Dicke model of 10 qubits with a diamagnetic term

N = 10 qubits with Pauli matrices X, Y, Z couple to an untruncated mode through q = a + a† and y = ΣXᵢ/√N. In units of a's quantum,
H = a†a + 0.125ΣZᵢ + 0.1q² + 0.2qy.
Enclose the ground energy E over all spin sectors, and ⟨q²⟩.

Bounds and percentage ranges are rounded outwards (lower ends down, upper ends up), and product states' energies are rounded up. Gaps and percentage errors come from the printed numbers.

With |A|² = A†A, a†a = |a − a†|²/4 + q²/4 − 1/2, so the commuting coordinates x = (q, y) have the potential xᵀKx/4, with K = [1.4, 0.4; 0.4, 0]. The qubits' splitting is Δ = 0.25. If their total spin were an oscillator (Holstein–Primakoff), the squared frequencies would be the eigenvalues of diag(1, 0.25)(K + diag(0, 0.25)), so z² − 1.4625z + 0.0475 = 0 and z ≈ 0.0332, 1.43. The unrounded roots estimate E as (Σ√z − 1.25)/2 − 1.25 ≈ −1.186090. A product state with ⟨X⟩ = 0, and each mode in its best Gaussian state, gives E ≤ −1.158392. Ritz's method on 891 permutation-symmetric states about it gives E ≤ −1.185442, a gain of C ≈ 0.0271.

From below, subtract |A|²/4 for one operator A on each mode and each qubit, as if the ground state were a Gaussian in x.
For a: A = (a − a†) + 1.174q + 0.289y. Its commutator leaves (1.174 − 1)/2 = 0.087.
For a qubit: A = −icY + 0.511(X − y/√10) + (0.143q + 0.421y)/√10. Its own X has the weight 0.511 + (0.421 − 0.511)/10 = 0.502, so c = 0.25/0.502 ≈ 0.498008 makes the commutator supply 0.125Z. In the sum over the group, Σ(X − y/√N)² = N − y² and its cross terms cancel, so the group costs 10(c² + 0.511²)/4 ≤ 1.272833.
Let W's rows be the linear forms in x that end each A. What is left of K is
K + diag(0, 0.511²) − WᵀW = [0.001275, 0.000511; 0.000511, 0.000359].
That is positive semidefinite, with the nonzero pivots 0.0013, 1.5e-4, so E ≥ 0.087 − 1.272833 = −1.185833.

With more digits, and with parts of W left out:
restriction | lower bound | gap/C | time
no x in the mode's A (adiabatic) | −1.751 | 21 | 10 ms
W diagonal | −1.401 | 8.0 | 9 ms
no q in the qubits' A | −1.1906 | 0.19 | 9 ms
no y in the mode's A | −1.303 | 4.3 | 10 ms
no restriction | −1.185502 | 0.0022 | 10 ms
The oscillator estimate is too low by 2.1% to 2.4% of C.

Re-optimized squares give H + 0.01q² ≥ −1.176296 and H − 0.01q² ≥ −1.194884. Subtracting E ≤ −1.185442 and dividing shows 0.9146 ≤ ⟨q²⟩ ≤ 0.9442 in the ground state, where a's vacuum has 1.

With one thing changed, and C taken afresh in each row:
change | product state's ⟨X⟩ | its energy | oscillator estimate | E | gap/C
mode–qubit couplings × 0.25 | 0 | −1.1583920 | −1.1598785 | [−1.1598775, −1.1598772] | 2.0e-4
× 0.5 | 0 | −1.1583920 | −1.1644938 | [−1.1644731, −1.1644716] | 2.5e-4
× 0.75 | 0 | −1.1583920 | −1.1727889 | [−1.1726584, −1.1726484] | 7.0e-4
× 1.5 | 0.234 | −1.1588 | unstable | [−1.2399, −1.2374] | 0.032
× 2 | 0.837 | −1.393 | unstable | [−1.464, −1.431] | 0.87
each N × 4 | 0 | −4.908392 | −4.936090 | [−4.935936, −4.935916] | 7.3e-4
each N × 20 | 0 | −24.9083920 | −24.9360896 | [−24.9360589, −24.9360542] | 1.7e-4